Bounding an observable with 2-RDM conditions: 8 electrons in 7 orbitals of the cation [CH2+]N=N with its N2–N3–H6 angle at 125°

The cation CH₃N₂⁺ (SMILES [CH2+]N=N, with its heavy atoms numbered from the left), with its N2–N3–H6 angle set to 125°. Its heavy atoms lie in the xy plane. Bond lengths in Å: C–N2 1.22; N2–N3 1.16. We keep 8 electrons in 7 localized RHF/def2-SVP orbitals, and freeze the other 14. Filled in the mean field: 1 = σ(C–N2), 2 = πz(N2–N3), 3 = π(C–N2), 4 = sp(N3). Empty: 5 = πz*(N2–N3), 6 = π*(C–N2), 7 = σ*(C–N2).

H = Σ h_pq E_pq + ½ Σ (pq|rs)(E_pq E_rs − δ_qr E_ps), where E_pq = a_p†a_q + b_p†b_q, and a and b annihilate up and down electrons. Our bounds are for this finite model, defined by these rounded integrals, with h_pq = h_qp, (pq|rs) = (qp|rs) = (rs|pq) and all others zero. Repulsion integrals under 8 were replaced by their mean field. All energies are in millihartree.
h11 = −4974, h22 = −4167, h33 = −4029, h44 = −3696, h55 = −3785, h66 = −3353, h77 = −3196, h13 = 17, h14 = 10, h16 = −8, h17 = 447, h25 = −323, h34 = 222, h36 = 552, h46 = 19, h47 = 8, h67 = −13
(11|11) = 856, (11|22) = 481, (11|33) = 614, (11|44) = 296, (11|55) = 473, (11|66) = 549, (11|77) = 746, (22|22) = 567, (22|33) = 449, (22|44) = 467, (22|55) = 562, (22|66) = 400, (22|77) = 435, (33|33) = 559, (33|44) = 308, (33|55) = 434, (33|66) = 506, (33|77) = 569, (44|44) = 738, (44|55) = 527, (44|66) = 313, (44|77) = 276, (55|55) = 595, (55|66) = 398, (55|77) = 432, (66|66) = 520, (66|77) = 556, (77|77) = 725
(12|12) = 34, (13|13) = 84, (15|15) = 33, (16|16) = 25, (17|17) = 155, (23|23) = 15, (24|24) = 26, (25|25) = 171, (26|26) = 9, (27|27) = 16, (34|34) = 12, (35|35) = 12, (36|36) = 141, (37|37) = 35, (45|45) = 46, (46|46) = 45, (56|56) = 11, (57|57) = 22, (67|67) = 45
(11|17) = −75, (11|25) = 165, (11|36) = −65, (11|46) = 51, (22|17) = −100, (22|25) = 32, (22|34) = −34, (22|36) = −118, (22|46) = −25, (33|17) = −62, (33|25) = 119, (33|34) = −8, (33|36) = −79, (33|46) = 42, (44|13) = −8, (44|17) = −38, (44|25) = −133, (44|34) = −30, (44|36) = −61, (44|46) = −120, (44|47) = −8, (55|17) = −97, (55|25) = −11, (55|34) = −31, (55|36) = −108, (55|46) = −43, (66|25) = 85, (66|46) = 44, (77|17) = −25, (77|25) = 143, (77|34) = 13, (77|36) = −19, (77|46) = 59
(12|15) = 32, (12|27) = −19, (12|57) = −25, (13|16) = −14, (13|36) = −8, (13|37) = −10, (13|47) = 8, (13|67) = 54, (15|27) = −20, (15|57) = −25, (16|37) = 29, (17|25) = −54, (17|34) = 24, (17|36) = 115, (17|46) = 14, (23|26) = −9, (23|35) = 12, (23|56) = −10, (24|45) = −32, (24|56) = 8, (25|36) = −44, (25|46) = 53, (26|35) = −9, (27|57) = 17, (34|36) = 34, (34|46) = 9, (35|56) = −8, (36|46) = 18, (47|67) = 8

We want two-sided bounds on A = E61, the one-electron density matrix element between σ(C–N2) and π*(C–N2), in the lowest singlet. Which conditions matter for it? The variational 2-RDM (two-electron reduced density matrix) lower bound, or bootstrap, is a semidefinite program. Its unknowns are the one- and two-body moments (expectation values), and it minimizes ⟨H⟩ under conditions that the true state meets. The moments that it finds, the minimizer, need not be those of any state. They can be taken real, and averaged over spin rotations and the changes of orbitals' signs that leave H unchanged. We start with the sum rules ⟨N⟩ = 8, ⟨E_pq N⟩ = 8⟨E_pq⟩ and ⟨S²⟩ = 0, and with ⟨O†O⟩ ≥ 0 for every O that removes two electrons (the P condition), adds two (Q) or moves one (G). To bound A, we minimize ⟨A⟩ or ⟨−A⟩ instead, with the ceiling ⟨H⟩ ≤ −20987.70, which is just above the energy of multireference CISD (up to two electrons moved from 2222000, 2022200 or 2202020). We build several such CI states with the help of the exact eigenvector, and pick one with a small error. At each step we try further conditions, going on to larger ones, up to a limit, if none gains much. We shortlist them by their results, and from that list keep the cheapest that narrows the range at least half as much as the best. Tables also give the gain in the energy bound.

For orbital 1, say, α1 = a1†a1, β1 = b1†b1, α1′ = 1 − α1, n1 = E11, m1 = 2 − n1, S1 is its spin, and s1 and d1 project on single and double occupation. A configuration lists the number of electrons in each orbital. We compare with a trial state, here the lowest singlet eigenvector, at −20988.610. Its main configurations, with their weights rounded down, are 2222000 92.5%, 2022200 2.5%, 2202020 1.8%, 2121110 0.70%, 1212011 0.60%, 2211020 0.29%. Numbers are computed in floating point unless they are called proved. Proved bounds are rounded outwards. Unproved energies and gains can be off by 1 in their last digit, as we round them so that they add up. Working uses the printed numbers, an expectation value given without working uses the unrounded moments, and a 0 may be a small number rounded.

The trial state has ⟨A⟩ = 0.0029. Adding λA to H, made Hermitian, would change its energy by λ⟨A⟩ − ½χλ² to second order, with χ = 0.978 per hartree. So actual states with a small extra energy g can shift ⟨A⟩ by about √(2χg). P, Q and G bound the energy by −20996.783, which is g = 9.083 below the ceiling, and that suggests a range of ±0.1333. Diagonalizing H + λA for all λ shows that actual singlet states within that g shift it by −0.1331 and +0.1329 at most.

Step 1. The range is −0.1297 to 0.1359, a width of 0.2656. We always look at the end that is further from the trial state's value. Here that is the upper end, the minimizer of ⟨−A⟩. We show a few of the moments, rounded, in units of 10⁻⁴. We mostly pick ones that differ a lot from the trial state's, or that A or a test below depends on.
moment | meaning | trial state | minimizer
n6 | electrons in π*(C–N2) | 667 | 851
m1n6 | holes in σ(C–N2) times electrons in π*(C–N2) | 77 | 226
S1·S6 | spin correlation of σ(C–N2) and π*(C–N2) | 16 | −46
S3·S7 | spin correlation of π(C–N2) and σ*(C–N2) | 15 | 26
E61 | an electron from σ(C–N2) to π*(C–N2) | 29 | 1359
E71E13 | electrons from σ(C–N2) to σ*(C–N2) and from π(C–N2) to σ(C–N2) | 3 | 115
E71E63 | electrons from σ(C–N2) to σ*(C–N2) and from π(C–N2) to π*(C–N2) | −1416 | −1561
Against the trial state, the minimizer changes the terms of H that move no electrons by +20.00. Among the others, it saves most on moving two electrons from σ(C–N2) and π(C–N2) to π*(C–N2) and σ*(C–N2) (−3.97), then two electrons from πz(N2–N3) and sp(N3) to πz*(N2–N3) and π*(C–N2) (−3.23), then an electron from πz(N2–N3) to πz*(N2–N3) (−1.67).
With K = n5 + n6 + n7 electrons excited, ⟨K(K − 1)⟩/⟨K⟩ would be 1 for double excitations alone. It is 1.06 in the trial state and 1.47 in the minimizer, whose excitations come in larger bunches.

In the first two steps we search separately for broken equations ⟨[H, E_pq]⟩ = 0, and may reserve a numbered test for one of them, even if other kinds of test promise more. To find the other numbered tests, we scan thousands of simple inequalities at the minimizer, and pick a few that it breaks, favouring short ones with a large estimated gain. For contrast, we sometimes add one that it meets.

(1) An eigenstate's energy doesn't change to first order when π*(C–N2) is rotated into σ(C–N2), so ⟨[H, E16]⟩ = 0. We write out the commutator's largest terms, with the moments as plain numbers, and add the others last.
⟨[H, E16]⟩ = ⟨−943 E61 − 8 E63² − 169 E71E13 + 169 E63E76 − 57 E13E63 + 80 E61E52 + 110 E71E76 + …⟩ = −943(0.1359) − 8(−0.27) − 169(0.0115) + 169(−0.0101) − 57(0.0195) + 80(0.0109) + 110(−0.0075) + 0.57 ≈ −130.14, which is impossible.

(2) The spin of π(C–N2) can couple to σ*(C–N2) only while that holds one electron, and S3·S7 is −¾ in a singlet and ¼ in a triplet. So S3·S7 ≤ ¼ s7.
⟨¼ s7 − S3·S7⟩ = ¼(79) − 26 = −6.25, which is impossible. The trial state gives 4.8.

(3) X = α6 + α7 − α1′ takes integer values, so X(X − 1) ≥ 0.
⟨½X(X − 1)⟩ = ⟨α1′ − α1′α6 − α1′α7 + α6α7⟩ = 122 − 72 − 70 + 10 = −10, which is impossible. The trial state gives 3.5.

Erdahl's T1 condition is ⟨O†O + OO†⟩ ≥ 0 for any sum O of products of three annihilators. The three-body terms cancel. T2 is like T1, but for products of a creator followed by two annihilators. Braces limit O to some orbitals. Doublet or quartet limits O to that spin. We can ask that a few orbitals have a positive reduced density matrix, with only the electron numbers and spins that the other orbitals can complete. Its higher moments are new unknowns, shared with any other condition on those orbitals. The Brillouin conditions are ⟨[H, E_pq]⟩ = 0, which holds in any eigenstate.
A condition's cost is its number of Lagrange multipliers: one for an equation or inequality, and r(r + 1)/2 for each spin block with r rows, which makes 3724 for P, Q and G.
To search for good orbitals for a type of condition, we estimate the gains of many choices for the end that we look at, solve with up to three of the most promising, and list the best for that end. Other candidates may just take the orbitals of a numbered test. In all we solve with 14 conditions, and list 8.
condition | cost | energy gain | least ⟨A⟩ | greatest ⟨A⟩ | width
(2) alone | 1 | 0.026 | −0.1294 | 0.1357 | 0.2651
(3) alone | 1 | 0.086 | −0.1290 | 0.1353 | 0.2643
(1) alone | 1 | 0.000 | −0.0172 | 0.0236 | 0.0408
density matrix of {3,7} | 15 | 0.026 | −0.1294 | 0.1357 | 0.2651
Brillouin conditions | 21 | 0.000 | −0.0133 | 0.0195 | 0.0328
quartet T2 on {1,6,7} | 45 | 0.206 | −0.1281 | 0.1342 | 0.2623
density matrix of {1,6,7} | 105 | 0.426 | −0.1265 | 0.1328 | 0.2593
T1 on {1,3,6,7} | 220 | 0.782 | −0.1237 | 0.1300 | 0.2537
The Brillouin conditions close 0% of the energy gap, but 88% of the range. We keep (1) alone.

Step 2. We look at the upper end, the minimizer of ⟨−A⟩.
moment | meaning | trial state | minimizer
d7 | σ*(C–N2) doubly occupied | 24 | 50
n6 | electrons in π*(C–N2) | 667 | 916
E31 | an electron from σ(C–N2) to π(C–N2) | −8 | −150
E61 | an electron from σ(C–N2) to π*(C–N2) | 29 | 236
E52E64 | electrons from πz(N2–N3) to πz*(N2–N3) and from sp(N3) to π*(C–N2) | −1616 | −2036
⟨K(K − 1)⟩/⟨K⟩ is 1.56, against 1.06 in the trial state.

(4) An eigenstate's energy doesn't change to first order when σ(C–N2) is rotated into π(C–N2), so ⟨[H, E31]⟩ = 0.
⟨[H, E31]⟩ = ⟨615 E31 + 116 E61E63 + 144 E61E71 − 44 E61E52 − 144 E63E73 + 223 m3E31 + 116 E61E36 + …⟩ = 615(−0.015) + 116(−0.0526) + 144(−0.0245) − 44(0.0709) − 144(−0.0214) + 223(−0.0098) + 116(0.0137) + 1.18 ≈ −18.31, which is impossible.

(5) The spin of σ*(C–N2) can't pair fully with σ(C–N2) and π*(C–N2) at once. They have spin j ≤ 1, and its product with a spin ½ is at least −(j + 1)/2. So S7·(S1 + S6) ≥ −s7.
⟨s7 + S1·S7 + S6·S7⟩ = 76 + (−45) + (−66) = −35, which is impossible. The trial state gives 10.7.

Three sets in braces give the orbitals for each of O's three factors. The stability condition is ⟨[O†, [H, O]]⟩ ≥ 0 for every combination O of the E_pq, which keeps N and S and so can't lower the energy.
We solve with 11 conditions, and list 7.
condition | cost | energy gain | least ⟨A⟩ | greatest ⟨A⟩ | width
(4) alone | 1 | 0.000 | −0.0139 | 0.0203 | 0.0342
Brillouin conditions | 21 | 0.000 | −0.0133 | 0.0195 | 0.0328
density matrix of {1,6,7} | 105 | 0.426 | −0.0160 | 0.0224 | 0.0384
T2 on {5,6,7}†{7}{1,2,3} | 216 | 0.127 | −0.0165 | 0.0228 | 0.0393
density matrices of {1,6,7}, {3,4,7} and {3,6,7} | 315 | 0.519 | −0.0158 | 0.0221 | 0.0379
T1 on {1,3,7}{1,3,4,6}{1,4,6,7} | 796 | 1.838 | −0.0136 | 0.0198 | 0.0334
stability condition | 1225 | 0.000 | −0.0172 | 0.0236 | 0.0408
We keep (4) alone.

Step 3. We look at the upper end, the minimizer of ⟨−A⟩.
moment | meaning | trial state | minimizer
d7 | σ*(C–N2) doubly occupied | 24 | 54
n6 | electrons in π*(C–N2) | 667 | 929
m3n7 | holes in π(C–N2) times electrons in σ*(C–N2) | 79 | 191
E61 | an electron from σ(C–N2) to π*(C–N2) | 29 | 203
E52E64 | electrons from πz(N2–N3) to πz*(N2–N3) and from sp(N3) to π*(C–N2) | −1616 | −2079
⟨K(K − 1)⟩/⟨K⟩ is 1.56, against 1.06 in the trial state.

(6) This tests the spins and occupations of σ(C–N2), π(C–N2) and σ*(C–N2) with the T1 operators u = a1a3b7 and v = a1b3a7, writing (u,v) for ⟨u†v + vu†⟩.
(u,u) = ⟨α1α3β7 + α1′α3′β7′⟩ = ⟨β7 + α1′α3′ − α1′β7 − α3′β7⟩ = 93 + 26 − 53 − 57 = 9
(v,v) = ⟨α1β3α7 + α1′β3′α7′⟩ = ⟨α7 + α1′β3′ − α1′α7 − β3′α7⟩ = 93 + 49 − 83 − 57 = 2
(u,v) = ⟨−a3†b7†b3a7⟩ = 19
For O = u − v, (O,O) = 9 + 2 − 2(19) = −27, which is impossible. The trial state gives 10.1.

(7) W = S6·S7 − S3·S7 vanishes unless σ*(C–N2) has an unpaired electron. If only orbital 6 has one too, W ≥ −¾, and if only 3 has, W ≥ −¼. If both have, W is 0 in the quartet and ±½√3 in the doublets. So, rounding down, W ≥ −⅞ s7.
⟨⅞ s7 + S6·S7 − S3·S7⟩ = ⅞(77) + (−65) − 28 ≈ −25.6, which is impossible. The trial state gives 27.5.

(8) Let T = S4 + S6 + S7, the spin of sp(N3), π*(C–N2) and σ*(C–N2), and X = s6 − s4 − s7. If just 6 is singly occupied, X = 1 and a spin is left over, so T² ≥ ¾. Otherwise X ≤ 0. So T² ≥ ¾X.
⟨T² − ¾X⟩ = ⟨(3/2) s4 + (3/2) s7 + 2 S4·S6 + 2 S4·S7 + 2 S6·S7⟩ = (3/2)(183) + (3/2)(77) + 2(−114) + 2(5) + 2(−65) = 42, so it holds. The trial state gives 114.

We solve with 23 conditions, and list 10. From a long list like this one we also drop some at random, but never the best of all for that end.
condition | cost | energy gain | least ⟨A⟩ | greatest ⟨A⟩ | width
(7) alone | 1 | 0.005 | −0.0138 | 0.0201 | 0.0339
(6) with any coefficients | 3 | 0.047 | −0.0138 | 0.0202 | 0.0340
Brillouin conditions | 21 | 0.000 | −0.0133 | 0.0195 | 0.0328
(8) for every choice of orbitals | 105 | 0.000 | −0.0139 | 0.0203 | 0.0342
density matrix of {3,6,7} | 105 | 0.055 | −0.0135 | 0.0199 | 0.0334
quartet T2 on {4,5,6,7}†{1,5,7}{2,5,7} | 300 | 0.170 | −0.0131 | 0.0195 | 0.0326
density matrix of {1,3,6,7} | 902 | 1.487 | −0.0110 | 0.0173 | 0.0283
quartet T2 on {1,3,4,6,7} | 1275 | 1.563 | −0.0110 | 0.0174 | 0.0284
quartet T2 on {1,2,3,4,5,6,7}†{2,4,5,6}{3,4,5,6} | 2485 | 1.800 | −0.0121 | 0.0185 | 0.0306
T1 on {1,2,3,5,6,7} | 2695 | 2.746 | −0.0099 | 0.0163 | 0.0262
The Brillouin conditions close 0% of the energy gap, and 4% of the range. We keep the density matrix of {1,3,6,7}.

Step 4. We look at the upper end, the minimizer of ⟨−A⟩.
moment | meaning | trial state | minimizer
n6 | electrons in π*(C–N2) | 667 | 859
m3n6 | holes in π(C–N2) times electrons in π*(C–N2) | 930 | 1168
n5n6 | electrons in πz*(N2–N3) times electrons in π*(C–N2) | 137 | 383
E61 | an electron from σ(C–N2) to π*(C–N2) | 29 | 173
E52E64 | electrons from πz(N2–N3) to πz*(N2–N3) and from sp(N3) to π*(C–N2) | −1616 | −1990
⟨K(K − 1)⟩/⟨K⟩ is 1.54, against 1.06 in the trial state.

(9) X = α6 + β6 − α3′ − α4′ takes integer values, so X(X − 1) ≥ 0.
⟨½X(X − 1)⟩ = ⟨α3′ + α4′ + α3′α4′ − α3′α6 − α3′β6 − α4′α6 − α4′β6 + α6β6⟩ = 323 + 147 + 22 − 307 − 277 − 143 − 72 + 299 = −8, which is impossible. The trial state gives 22.5.

(10) This tests the amplitude for moving two electrons from π(C–N2) and πz*(N2–N3) to πz(N2–N3) and π*(C–N2) with the T2 operators u = a6†a2a5, v = b5†b4a5 and w = b3†a2b2.
(u,u) = ⟨α2α5α6′ + α2′α5′α6⟩ = ⟨α5 − α2′α5 + α2′α6 − α5α6⟩ = 399 − 360 + 56 − 91 = 4
(v,v) = ⟨β4α5β5′ + β4′α5′β5⟩ = ⟨α5 − β4′α5 + β4′β5 − α5β5⟩ = 399 − 74 + 73 − 333 = 65
(w,w) = ⟨α2β2β3′ + α2′β2′β3⟩ = ⟨β3′ + α2′β2′ − α2′β3′ − β2′β3′⟩ = 323 + 284 − 47 − 39 = 521
(u,v) = ⟨a6†b4†b5a2⟩ = −28
(u,w) = ⟨a6†b2†b3a5⟩ = 106
(v,w) = 0
For O = 6u + 2v − w, (O,O) = 36(4) + 4(65) + 521 + 24(−28) − 12(106) − 4(0) = −1019, which is impossible. The trial state gives 651.

We solve with 25 conditions, and list 10.
condition | cost | energy gain | least ⟨A⟩ | greatest ⟨A⟩ | width
(9) alone | 1 | 0.039 | −0.0110 | 0.0173 | 0.0283
(10) with any coefficients | 6 | 0.324 | −0.0109 | 0.0171 | 0.0280
Brillouin conditions | 21 | 0.002 | −0.0102 | 0.0163 | 0.0265
density matrix of {3,4,6} | 105 | 0.512 | −0.0108 | 0.0170 | 0.0278
T2 on {3,5,6}†{2,4}{2,5} | 276 | 0.450 | −0.0109 | 0.0171 | 0.0280
T1 on {1,3,6}{1,6,7}{3,4,6} | 520 | 0.525 | −0.0103 | 0.0165 | 0.0268
T1 on {4,5,6}{1,2,3,5,6,7}{2,3,4,5,6,7} | 4501 | 2.067 | −0.0085 | 0.0146 | 0.0231
doublet T1 | 6328 | 3.729 | −0.0062 | 0.0123 | 0.0185
all of T1 | 6958 | 3.741 | −0.0062 | 0.0123 | 0.0185
quartet T2 on {1,2,4,5,6,7}†{1,3,4,5,6,7}{2,3,4,5,6,7} | 8001 | 3.632 | −0.0062 | 0.0123 | 0.0185
We keep T1 on {4,5,6}{1,2,3,5,6,7}{2,3,4,5,6,7}.

Step 5. We look at the upper end, the minimizer of ⟨−A⟩.
moment | meaning | trial state | minimizer
n6 | electrons in π*(C–N2) | 667 | 813
n5n7 | electrons in πz*(N2–N3) times electrons in σ*(C–N2) | 23 | 159
E52 | an electron from πz(N2–N3) to πz*(N2–N3) | −246 | −287
E61 | an electron from σ(C–N2) to π*(C–N2) | 29 | 146
E63² | a pair from π(C–N2) to π*(C–N2) | −2704 | −2945
⟨K(K − 1)⟩/⟨K⟩ is 1.38, against 1.06 in the trial state.

We solve with 18 conditions, and list 10.
condition | cost | energy gain | least ⟨A⟩ | greatest ⟨A⟩ | width
Brillouin conditions | 21 | 0.004 | −0.0077 | 0.0137 | 0.0214
stability condition | 1225 | 0.000 | −0.0085 | 0.0146 | 0.0231
quartet T2 on {1,2,5,6,7} | 1275 | 0.665 | −0.0076 | 0.0138 | 0.0214
doublet T2 on {2,3,4,5,6}†{2,3,5}{2,5,6} | 2485 | 0.169 | −0.0084 | 0.0145 | 0.0229
T1 on {1,5,6,7}{1,5,6,7}{2,3,4,5,6,7} | 2599 | 0.792 | −0.0075 | 0.0137 | 0.0212
T1 on {1,2,3,5,6,7} | 2695 | 0.852 | −0.0074 | 0.0136 | 0.0210
quartet T2 on {1,2,3,4,5,6,7}†{1,3,5,6,7}{2,3,5,6,7} | 5565 | 1.440 | −0.0065 | 0.0127 | 0.0192
doublet T2 on {1,2,5,7}†{1,2,5,6}{2,3,5,7} | 6328 | 0.752 | −0.0075 | 0.0137 | 0.0212
all of T1 | 6958 | 1.674 | −0.0062 | 0.0123 | 0.0185
quartet T2 on {1,2,3,4,5,7}†{1,3,4,5,6,7}{2,3,4,5,6,7} | 8001 | 1.813 | −0.0061 | 0.0122 | 0.0183
We keep quartet T2 on {1,2,3,4,5,6,7}†{1,3,5,6,7}{2,3,5,6,7}.

Step 6. We look at the upper end, the minimizer of ⟨−A⟩.
moment | meaning | trial state | minimizer
m4 | holes in sp(N3) | 189 | 263
n6 | electrons in π*(C–N2) | 667 | 801
E61 | an electron from σ(C–N2) to π*(C–N2) | 29 | 127
E63² | a pair from π(C–N2) to π*(C–N2) | −2704 | −2912
E52E64 | electrons from πz(N2–N3) to πz*(N2–N3) and from sp(N3) to π*(C–N2) | −1616 | −1849
⟨K(K − 1)⟩/⟨K⟩ is 1.22, against 1.06 in the trial state.

T2′ extends T2 by letting each of its two squares add its own single annihilators, on any of the same orbitals, to O. A triangle inequality says that the probabilities of an occupation pattern on three spin orbitals and of its opposite have a nonnegative sum.
We solve with 17 conditions, and list 10.
condition | cost | energy gain | least ⟨A⟩ | greatest ⟨A⟩ | width
Brillouin conditions | 21 | 0.001 | −0.0059 | 0.0119 | 0.0178
T2 on {1,2,3} | 423 | 0.000 | −0.0065 | 0.0127 | 0.0192
all triangle inequalities | 728 | 0.000 | −0.0065 | 0.0127 | 0.0192
density matrix of {2,4,5,6} | 902 | 0.756 | −0.0060 | 0.0121 | 0.0181
stability condition | 1225 | 0.000 | −0.0065 | 0.0127 | 0.0192
T1 on {1,2,3,4,6,7} | 2695 | 0.198 | −0.0064 | 0.0125 | 0.0189
T2′ on {1,4,6,7} | 2928 | 0.014 | −0.0065 | 0.0127 | 0.0192
T1 on {5,6,7}{1,3,5,6,7}{1,2,3,4,6,7} | 3646 | 0.165 | −0.0064 | 0.0126 | 0.0190
all of T1 | 6958 | 0.513 | −0.0058 | 0.0119 | 0.0177
T2′ on {2,3,4,5,6}†{2,3,4,5}{2,3,4,5,6} | 9790 | 0.668 | −0.0062 | 0.0122 | 0.0184
We keep the Brillouin conditions.

For comparison, we add whole conditions to P, Q and G in place of ours.
condition | cost | energy gap | width | width with the Brillouin conditions too
all of T1 | 6958 | 3.088 | 0.1763 | 0.0175
all of T2′ | 74781 | 0.381 | 0.1004 | 0.0088

For the conditions that we kept, the Lagrange multipliers write A and −A as constants plus terms with nonnegative expectation values (sum-of-squares certificates, too long to print). Rounding them and the trial state, checking in exact arithmetic and rounding the result outwards proves −0.0059 ≤ ⟨A⟩ ≤ 0.0120.